Is there a gap in a qubit chain with the move 0111 ↔ 1101?

Each site of an infinite chain has the states |0⟩, |1⟩, and H = Σhᵢ, where hᵢ acts on 4 consecutive sites as P₁ + P₂, with orthogonal projectors on
P₁: 2|0111⟩ + |1101⟩
P₂: the span of |0101⟩, |1110⟩
Bound Δ, the infimum of the positive spectrum over all finite defects and domain walls between zero-energy states.

All bounds are rounded outwards (lower ones down, upper ones up). The percentage width comes from the printed bounds, as does the percentage after “at least”, which is rounded down.

The moves conserve the count N(1). Up to period 3, the repeating patterns on which no term acts are 0, 1 and 001.

Upper bounds. H maps a finite defect in such patterns only to other shapes and positions of it, and any positive level among these is at least Δ (z is the Bloch phase per step, tried at ±1). A search of hundreds of defects for low levels gave these examples:
- …111 0 111… only hops, in steps of 2. On it 5H = 10 + 2z + 2z⁻¹. At z = −1 this is 6/5.
- …111 000… cannot move. On it H = 1.
- …000 111 000… and …000 1101 000… form a closed class, which stays in place. On it 5H = [[9,2], [2,1]]. Here the lowest level is (5 − 2√5)/5 ≤ 0.105573.

On 5 sites, h₁+h₂ splits the strings on which it acts into connected classes:
00101 (and 5 more with this spectrum): 1
00111 01101 (and 1 more with this spectrum): [[4,2], [2,1]]/5, eigenvalues 0, 1
01110 11010: [[9,2], [2,1]]/5, characteristic polynomial 5x² − 10x + 1, eigenvalues (5 − 2√5)/5, (5 + 2√5)/5
10111 11101: [[4,2], [2,6]]/5, characteristic polynomial 5x² − 10x + 4, eigenvalues (5 − √5)/5, (5 + √5)/5

On 7 sites, h₁+h₂+h₃+h₄ has these lowest classes:
0000101 (and 22 more with this spectrum): 1
0000111 0001101 (and 3 more with this spectrum): [[4,2], [2,1]]/5, eigenvalues 0, 1
0001110 0011010 (and 6 more with this spectrum): [[9,2], [2,1]]/5, characteristic polynomial 5x² − 10x + 1, eigenvalues (5 − 2√5)/5, (5 + 2√5)/5
0010111 0011101 0110101 (and 2 more with this spectrum): [[9,2,0], [2,10,2], [0,2,6]]/5, eigenvalues 1, 8/5, 12/5
0011111 0110111 0111101 1100111 1101101: [[4,2,0,0,0], [2,5,2,0,0], [0,2,10,0,2], [0,0,0,4,2], [0,0,2,2,2]]/5, characteristic polynomial (x − 1)(625x⁴ − 2500x³ + 2900x² − 1000x + 64), eigenvalues 0.0823, 0.453, 1, 1.23, …
0100111 0101101: [[4,2], [2,6]]/5, characteristic polynomial 5x² − 10x + 4, eigenvalues (5 − √5)/5, (5 + √5)/5
0111111 1101111 1111011: [[4,2,0], [2,5,2], [0,2,6]]/5, eigenvalues 2/5, 1, 8/5
1011100 1110100 (and 1 more with this spectrum): [[9,2], [2,6]]/5, eigenvalues 1, 2
1011111 1110111 1111101: [[4,2,0], [2,10,2], [0,2,6]]/5, characteristic polynomial 25x³ − 100x² + 116x − 40, eigenvalues 0.649, 1.09, 2.26

Lower bounds. Let εₘ be the least nonzero level of m consecutive terms with open ends. Terms more than 3 apart commute, so their products are ≥ 0, and ‖h‖ ≤ 1. Squaring the block and adding its translates, as Knabe did, then gives Δ ≥ (mεₘ − 3²)/(m − 3), which no length below makes positive. More flexibly, a semidefinite program makes Σᵢⱼhᵢhⱼ/(m − |i − j|) − γΣhᵢ/m + Y⊗1 − 1⊗Y ≥ 0 on the block, where Y acts on the excited states of m − 1 terms, within each class of strings that they connect. Over all translates Y cancels and only distant products are missing, so H² ≥ γH and Δ ≥ γ.
m | largest matrix | εₘ ≥ | in the class of | unknowns in Y | γ | seconds
4 | 5 | 0.0822 | 0011111 | 43 | fails (≈ −0.13) | 0.07
5 | 6 | 0.0822 | 00011111 | 118 | fails (≈ −0.12) | 0.1
6 | 9 | 0.0822 | 000011111 | 300 | 0.105572 | 1
7 | 14 | 0.0822 | 0000011111 | – | not run | 0.2
8 | 19 | 0.0822 | 00000011111 | – | not run | 0.3
9 | 28 | 0.0822 | 000000011111 | – | not run | 0.7

What mattered at m = 6. Each version of that inequality is limited by a worst block state (uncertified), whose products at distance 0, 1, … add up to about the best γ, in units of its energy. With Y = 0 it has ≈0, 18, 36, 13, 27, 6% of its energy on successive terms (averaged over degenerate states), whereas Y forces equal shares.
version | % of its energy in the leading parts of h | products by distance | γ
Y = 0 | P₁: 64, P₂: 36 | 1.000, 0.143, −1.208, −0.382, ≈0, ≈0 | none
no products beyond distance 3 | P₁: 50, P₂: 50 | 1.000, −0.473, −0.422, ≈0 | 0.105572
full | P₁: 50, P₂: 50 | 1.000, −0.443, −0.451, ≈0, ≈0, ≈0 | 0.105572

So 0.105572 ≤ Δ ≤ 0.105573, a width of under 0.001% of the upper bound. The level ε₉ ≤ 0.0823, with ≈0, ≈0, ≈0, ≈0, 17, 31, 18, 32, 2% of its energy on successive terms (averaged over its degenerate states), lies at least 22% below Δ: the ends put it inside the bulk gap.